Combining N-representability conditions on a budget: 8 electrons in 6 orbitals of oxamide with its O3–C2–C4–O6 dihedral at 180°

Oxamide (C₂H₄N₂O₂, SMILES NC(=O)C(N)=O, with its heavy atoms numbered from the left), with its O3–C2–C4–O6 dihedral at 180°. It lies in the xy plane. Bond lengths in Å: C2–C4 1.54; C4–N5 1.34; C4–O6 1.21. We keep 8 electrons in 6 delocalized RHF/6-31G orbitals, named by their main parts, and freeze the other 38. Filled in the mean field: 1 = σ(C2–C4), 2 = πz(C4–O6), 3 = p(O3) + p(O6), 4 = σ(C2–C4) − p(O3) + p(O6). Empty: 5 = πz*(N5–C4–O6), 6 = σ*(C2–C4).

H = Σ h_pq E_pq + ½ Σ (pq|rs)(E_pq E_rs − δ_qr E_ps), where E_pq = a_p†a_q + b_p†b_q, and a and b annihilate up and down electrons. Our bounds are for this finite model, defined by these rounded integrals, with h_pq = h_qp, (pq|rs) = (qp|rs) = (rs|pq) and all others zero. Repulsion integrals under 5 were replaced by their mean field. All energies are in millihartree.
h11 = −3438, h22 = −3307, h33 = −2929, h44 = −2880, h55 = −2731, h66 = −2475, h13 = 150, h14 = −58, h16 = 96, h25 = −179, h34 = −383, h36 = −25, h46 = 125
(11|11) = 640, (11|22) = 345, (11|33) = 321, (11|44) = 341, (11|55) = 425, (11|66) = 609, (22|22) = 602, (22|33) = 380, (22|44) = 379, (22|55) = 487, (22|66) = 351, (33|33) = 438, (33|44) = 433, (33|55) = 326, (33|66) = 326, (44|44) = 432, (44|55) = 332, (44|66) = 343, (55|55) = 530, (55|66) = 437, (66|66) = 621
(12|12) = 11, (13|13) = 39, (14|14) = 47, (15|15) = 25, (16|16) = 138, (23|23) = 14, (24|24) = 14, (25|25) = 136, (26|26) = 8, (34|34) = 257, (35|35) = 6, (36|36) = 25, (45|45) = 9, (46|46) = 36, (56|56) = 25
(11|14) = 103, (11|25) = −73, (11|36) = 56, (22|13) = −78, (22|14) = −13, (22|16) = −51, (22|25) = 107, (22|34) = 198, (22|36) = −13, (22|46) = −65, (33|14) = −40, (33|25) = 56, (33|36) = −35, (44|14) = −30, (44|25) = 51, (44|36) = −32, (55|13) = −55, (55|14) = 32, (55|16) = −90, (55|25) = −25, (55|34) = 110, (55|36) = 19, (55|46) = −54, (66|14) = 91, (66|25) = −75, (66|36) = 57
(12|15) = −14, (12|23) = −6, (12|26) = −6, (12|45) = −8, (12|56) = 14, (13|16) = 35, (13|25) = −20, (13|34) = −90, (13|46) = 32, (14|25) = −41, (14|36) = 28, (15|24) = −7, (15|26) = 12, (15|35) = −5, (15|45) = 8, (15|56) = −23, (16|25) = 36, (16|34) = −20, (16|46) = 45, (23|24) = 13, (23|35) = 7, (23|45) = 9, (23|56) = −5, (24|26) = −5, (24|35) = 8, (24|45) = 6, (25|34) = 85, (25|36) = −34, (25|46) = −14, (26|56) = −12, (34|46) = −73, (45|56) = −10

What is the best lower bound on the energy E of the lowest singlet that we can find, if the conditions that we add to P, Q and G may cost 600 in all? The variational 2-RDM (two-electron reduced density matrix) lower bound, or bootstrap, is a semidefinite program. Its unknowns are the one- and two-body moments (expectation values), and it minimizes ⟨H⟩ under conditions that the true state meets. The moments that it finds, the minimizer, need not be those of any state. They can be taken real, and averaged over spin rotations and the changes of orbitals' signs that leave H unchanged. We start with the sum rules ⟨N⟩ = 8, ⟨E_pq N⟩ = 8⟨E_pq⟩ and ⟨S²⟩ = 0, and with ⟨O†O⟩ ≥ 0 for every O that removes two electrons (the P condition), adds two (Q) or moves one (G).

For orbital 1, say, α1 = a1†a1, β1 = b1†b1, α1′ = 1 − α1, n1 = E11, m1 = 2 − n1, S1 is its spin, and z1, s1 and d1 project on zero, single and double occupation. A configuration lists the number of electrons in each orbital. The upper bound comes from a trial state, here the lowest singlet eigenvector, at −15001.951. Its main configurations, with their weights rounded down, are 222200 96.8%, 202220 1.8%, 022202 0.43%, 211211 0.18%, 122102 0.16%, 212210 0.16%. Numbers are computed in floating point unless they are called proved. Proved bounds are rounded outwards. Unproved energies and gains can be off by 1 in their last digit, as we round them so that they add up. Working uses the printed numbers, an expectation value given without working uses the unrounded moments, and a 0 may be a small number rounded.

P, Q and G give −15003.227, which leaves a gap of 1.276. We show a few of the moments, rounded, in units of 10⁻⁴. We mostly pick ones that differ a lot from the trial state's, or that a test below depends on.
moment | meaning | trial state | minimizer
z1 | σ(C2–C4) empty | 47 | 54
z2 | πz(C4–O6) empty | 190 | 196
m1n5 | holes in σ(C2–C4) times electrons in πz*(N5–C4–O6) | 28 | 80
m2n5 | holes in πz(C4–O6) times electrons in πz*(N5–C4–O6) | 812 | 854
n5n6 | electrons in πz*(N5–C4–O6) times electrons in σ*(C2–C4) | 47 | 110
S1·S5 | spin correlation of σ(C2–C4) and πz*(N5–C4–O6) | 3 | 9
E51E62 | electrons from σ(C2–C4) to πz*(N5–C4–O6) and from πz(C4–O6) to σ*(C2–C4) | −78 | −274
Against the trial state, the minimizer changes the terms of H that move no electrons by +1.95. Among the others, it saves most on moving two electrons from σ(C2–C4) and πz(C4–O6) to πz*(N5–C4–O6) and σ*(C2–C4) (−0.86), then a pair from σ(C2–C4) to σ*(C2–C4) (−0.82), then a pair from πz(C4–O6) to πz*(N5–C4–O6) (−0.58).
With K = n5 + n6 electrons excited, ⟨K(K − 1)⟩/⟨K⟩ would be 1 for double excitations alone. It is 1.00 in the trial state and 1.21 in the minimizer, whose excitations come in larger bunches.

Erdahl's T1 condition is ⟨O†O + OO†⟩ ≥ 0 for any sum O of products of three annihilators. The three-body terms cancel. T2 is like T1, but for products of a creator followed by two annihilators. The negative eigenvalues of the whole T1 matrix, over spin orbitals, add up to −184 in those units, with most weight on products of the orbitals 156 (20%), 125 (9%), 166 (9%) and 126 (8%). Those of T2 add up to −1162, led by 2†16 (7%), 6†25 (6%), 5†16 (5%) and 5†25 (5%).

To find the numbered tests, we scan thousands of simple inequalities at the minimizer, and pick a few that it breaks, favouring short ones with a large estimated gain.

(1) The spin of πz*(N5–C4–O6) can couple to σ(C2–C4) only while that holds one electron, and S1·S5 is −¾ in a singlet and ¼ in a triplet. So S1·S5 ≤ ¼ s1.
⟨¼ s1 − S1·S5⟩ = ¼(26) − 9 = −2.5, which is impossible. The trial state gives 4.8.

(2) This tests the amplitude for moving two electrons from σ(C2–C4) and πz*(N5–C4–O6) to πz(C4–O6) and σ*(C2–C4) with the T1 operators u = b1a2a5, v = a1b1a6 and w = a2b2a6, writing (u,v) for ⟨u†v + vu†⟩.
(u,u) = ⟨β1α2α5 + β1′α2′α5′⟩ = ⟨½ n5 + ¼ m1m2 − ¼ m1n5 − ¼ m2n5 − ⅓ S1·S2 − ⅓ S1·S5 + ⅓ S2·S5⟩ = ½(463) + ¼(57) − ¼(80) − ¼(854) − ⅓(−11) − ⅓(9) + ⅓(−30) ≈ 2.9
(v,v) = ⟨α1β1α6 + α1′β1′α6′⟩ = ⟨½ n6 + z1 − ½ m1n6⟩ = ½(186) + 54 − ½(258) = 18
(w,w) = ⟨α2β2α6 + α2′β2′α6′⟩ = ⟨½ n6 + z2 − ½ m2n6⟩ = ½(186) + 196 − ½(77) = 250.5
(u,v) = ⟨−a1†a6†a5a2⟩ = ⟨−⅙ E12E65 + ⅙ E62E15⟩ = −⅙(−5) + ⅙(−4) ≈ 0.2
(u,w) = ⟨−a6†b2†b1a5⟩ = ⟨−⅓ E21E65 − ⅙ E61E25⟩ = −⅓(−189) − ⅙(127) ≈ 42
(v,w) = ⟨a2†b2†b1a1⟩ = ⟨½ E21²⟩ = ½(49) = 24.5
For O = 6u + v − w, (O,O) = 36(2.9) + 18 + 250.5 + 12(0.2) − 12(42) − 2(24.5) ≈ −178, which is impossible. The trial state gives 92. Mixing in 178/270 ≈ 66% of the trial state would repair it, so alone it can close at most that much of the gap.

(3) This tests the amplitude for moving two electrons from σ(C2–C4) and πz*(N5–C4–O6) to πz(C4–O6) and σ*(C2–C4) with the T1 operators u = b1a2a5, v = a2b4a5 and w = a2b2a6.
(u,u) = ⟨β1α2α5 + β1′α2′α5′⟩ = ⟨½ n5 + ¼ m1m2 − ¼ m1n5 − ¼ m2n5 − ⅓ S1·S2 − ⅓ S1·S5 + ⅓ S2·S5⟩ = ½(463) + ¼(57) − ¼(80) − ¼(854) − ⅓(−11) − ⅓(9) + ⅓(−30) ≈ 2.9
(v,v) = ⟨α2β4α5 + α2′β4′α5′⟩ = ⟨½ n5 + ¼ m2m4 − ¼ m2n5 − ¼ m4n5 − ⅓ S2·S4 + ⅓ S2·S5 − ⅓ S4·S5⟩ = ½(463) + ¼(15) − ¼(854) − ¼(24) − ⅓(2) + ⅓(−30) − ⅓(−4) ≈ 6.4
(w,w) = ⟨α2β2α6 + α2′β2′α6′⟩ = ⟨½ n6 + z2 − ½ m2n6⟩ = ½(186) + 196 − ½(77) = 250.5
(u,v) = ⟨b4†b1α2′ − b4†b1α5⟩ = ⟨⅓ E41m2 − ⅓ E41n5 − ⅙ E42E21 − ⅙ E51E45⟩ = ⅓(−14) − ⅓(−23) − ⅙(−10) − ⅙(13) = 2.5
(u,w) = ⟨−a6†b2†b1a5⟩ = ⟨−⅓ E21E65 − ⅙ E61E25⟩ = −⅓(−189) − ⅙(127) ≈ 42
(v,w) = ⟨a6†b2†b4a5⟩ = ⟨⅓ E24E65 + ⅙ E64E25⟩ = ⅓(−28) + ⅙(−46) = −17
For O = 5u − 2v − w, (O,O) = 25(2.9) + 4(6.4) + 250.5 − 20(2.5) − 10(42) + 4(−17) ≈ −189, which is impossible. The trial state gives 69.

(4) X = n5 − m2, the electrons in πz(C4–O6) and πz*(N5–C4–O6) less 2, takes integer values, so X² ≥ X.
⟨X⟩ = ⟨n5 − m2⟩ = 463 − 447 = 16
⟨X²⟩ = ⟨m2 + n5 + 2 z2 + 2 d5 − 2 m2n5⟩ = 447 + 463 + 2(196) + 2(209) − 2(854) = 12
⟨½X(X − 1)⟩ = ½(12) − ½(16) = −2, which is impossible. The trial state gives 2.9.

Braces limit O to some orbitals. Three sets in braces give the orbitals for each of O's three factors. Doublet or quartet limits O to that spin. We can ask that a few orbitals have a positive reduced density matrix, with only the electron numbers and spins that the other orbitals can complete. Its higher moments are new unknowns, shared with any other condition on those orbitals.
A condition's cost is its number of Lagrange multipliers: one for an equation or inequality, and r(r + 1)/2 for each spin block with r rows, which makes 2034 for P, Q and G. Its least eigenvalue is that of its matrix at the current minimizer, in the moments' units, with a row for each distinct product of operators. Its gain is the rise in the bound when we add it and solve again. A density matrix has a row for each allowed state. Higher moments are chosen to make the least eigenvalue as large as possible, even where kept conditions share them.
These are the candidates, each tried on its own. Some come from the tests. The others are of types drawn at random, with any orbitals picked from many choices for a large estimated gain, at this minimizer or at the one with another candidate added.
condition | cost | least eigenvalue | gain
(a) (2) alone | 1 | – | 0.070
(b) density matrix of {2,5} | 15 | −0.28 | 0.006
(c) density matrix of {2,5,6} | 91 | −0.88 | 0.096
(d) quartet T2 on {2,5,6}†{1,5,6}{2,5,6} | 171 | −8.2 | 0.300
(e) quartet T1 | 210 | 0.08 | 0.000
(f) doublet T1 on {2,5}{5,6}{1,4,5,6} | 210 | −8.3 | 0.143
(g) T1 on {1,2,5,6} | 220 | −9.7 | 0.313
(h) T1 on {2,5,6}{2,5,6}{1,4,5,6} | 379 | −11 | 0.421

Do the gains add? We try some pairs.
conditions | cost | sum of their gains | gain together
(a) and (c) | 92 | 0.166 | 0.153
(a) and (d) | 172 | 0.370 | 0.300
(b) and (d) | 186 | 0.306 | 0.306
(b) and (f) | 225 | 0.149 | 0.187
(b) and (h) | 394 | 0.427 | 0.435
(c) and (f) | 301 | 0.239 | 0.378
(c) and (g) | 311 | 0.409 | 0.419
(c) and (h) | 470 | 0.517 | 0.466
(d) and (e) | 381 | 0.300 | 0.300
(d) and (f) | 381 | 0.443 | 0.404
(d) and (g) | 391 | 0.613 | 0.445
(f) and (h) | 589 | 0.564 | 0.421
Of these pairs, (d) and (g) overlap most, by 0.168. (c) and (f) help each other most, by 0.139.

These are all the combinations that fit the budget and leave no room for another candidate.
conditions | cost | sum of their gains | gain together
(a), (b), (c), (d) and (e) | 488 | 0.472 | 0.346
(a), (b), (c), (d) and (f) | 488 | 0.615 | 0.482
(a), (b), (c), (d) and (g) | 498 | 0.785 | 0.480
(a), (b), (c), (e) and (f) | 527 | 0.315 | 0.378
(a), (b), (c), (e) and (g) | 537 | 0.485 | 0.419
(a), (b), (c), (f) and (g) | 537 | 0.628 | 0.431
(a), (b), (c) and (h) | 486 | 0.593 | 0.466
(a), (b), (d) and (h) | 566 | 0.797 | 0.484
(a), (d), (e) and (f) | 592 | 0.513 | 0.404
(a), (e) and (h) | 590 | 0.491 | 0.421
(a), (f) and (h) | 590 | 0.634 | 0.421
(a), (g) and (h) | 600 | 0.804 | 0.473
We keep (a), (b), (d) and (h). Adding up the separate gains would have chosen (a), (g) and (h), and lost 0.011.

The gap is now 0.792. What is still wrong with the minimizer?
moment | meaning | trial state | minimizer
n5 | electrons in πz*(N5–C4–O6) | 438 | 465
m1n5 | holes in σ(C2–C4) times electrons in πz*(N5–C4–O6) | 28 | 62
n5n6 | electrons in πz*(N5–C4–O6) times electrons in σ*(C2–C4) | 47 | 94
E63² | a pair from orbital 3 to σ*(C2–C4) | −203 | −335
E51E62 | electrons from σ(C2–C4) to πz*(N5–C4–O6) and from πz(C4–O6) to σ*(C2–C4) | −78 | −202
Against the trial state, the minimizer changes the terms of H that move no electrons by +1.39. Among the others, it saves most on moving two electrons from σ(C2–C4) and πz(C4–O6) to πz*(N5–C4–O6) and σ*(C2–C4) (−0.62), then a pair from orbital 3 to σ*(C2–C4) (−0.33), then a pair from πz(C4–O6) to πz*(N5–C4–O6) (−0.30).
⟨K(K − 1)⟩/⟨K⟩ is 1.16, against 1.00 in the trial state.

The negative eigenvalues of T1 add up to −105, led by 156 (22%), 166 (10%), 126 (10%) and 366 (9%). Those of T2 add up to −788, led by 2†16 (8%), 5†16 (6%), 6†56 (5%) and 6†26 (5%).

T2′ extends T2 by letting each of its two squares add its own single annihilators, on any of the same orbitals, to O.
Leaving out each addition in turn would lose 0.000, 0.016, 0.049 and 0.178. So (2) could now be dropped. For comparison, P, Q and G would leave 0.221 with all of T1 at a cost of 2695, or 0.005 with all of T2′ at a cost of 30201.

For the conditions that we kept, the Lagrange multipliers write H as a constant plus terms with nonnegative expectation values (a sum-of-squares certificate, too long to print). Rounding them and the trial state, checking in exact arithmetic and rounding the result outwards proves −15002.744 ≤ E ≤ −15001.951.
Evaluating the certificate in the trial state shows where the remaining gap is, rounded so as to add up: 0.042 in P, 0.216 in Q, 0.285 in G, 0.032 in the density matrix of {2,5}, 0.062 in quartet T2 on {2,5,6}†{1,5,6}{2,5,6} and 0.155 in T1 on {2,5,6}{2,5,6}{1,4,5,6}. The other condition has under 0.001.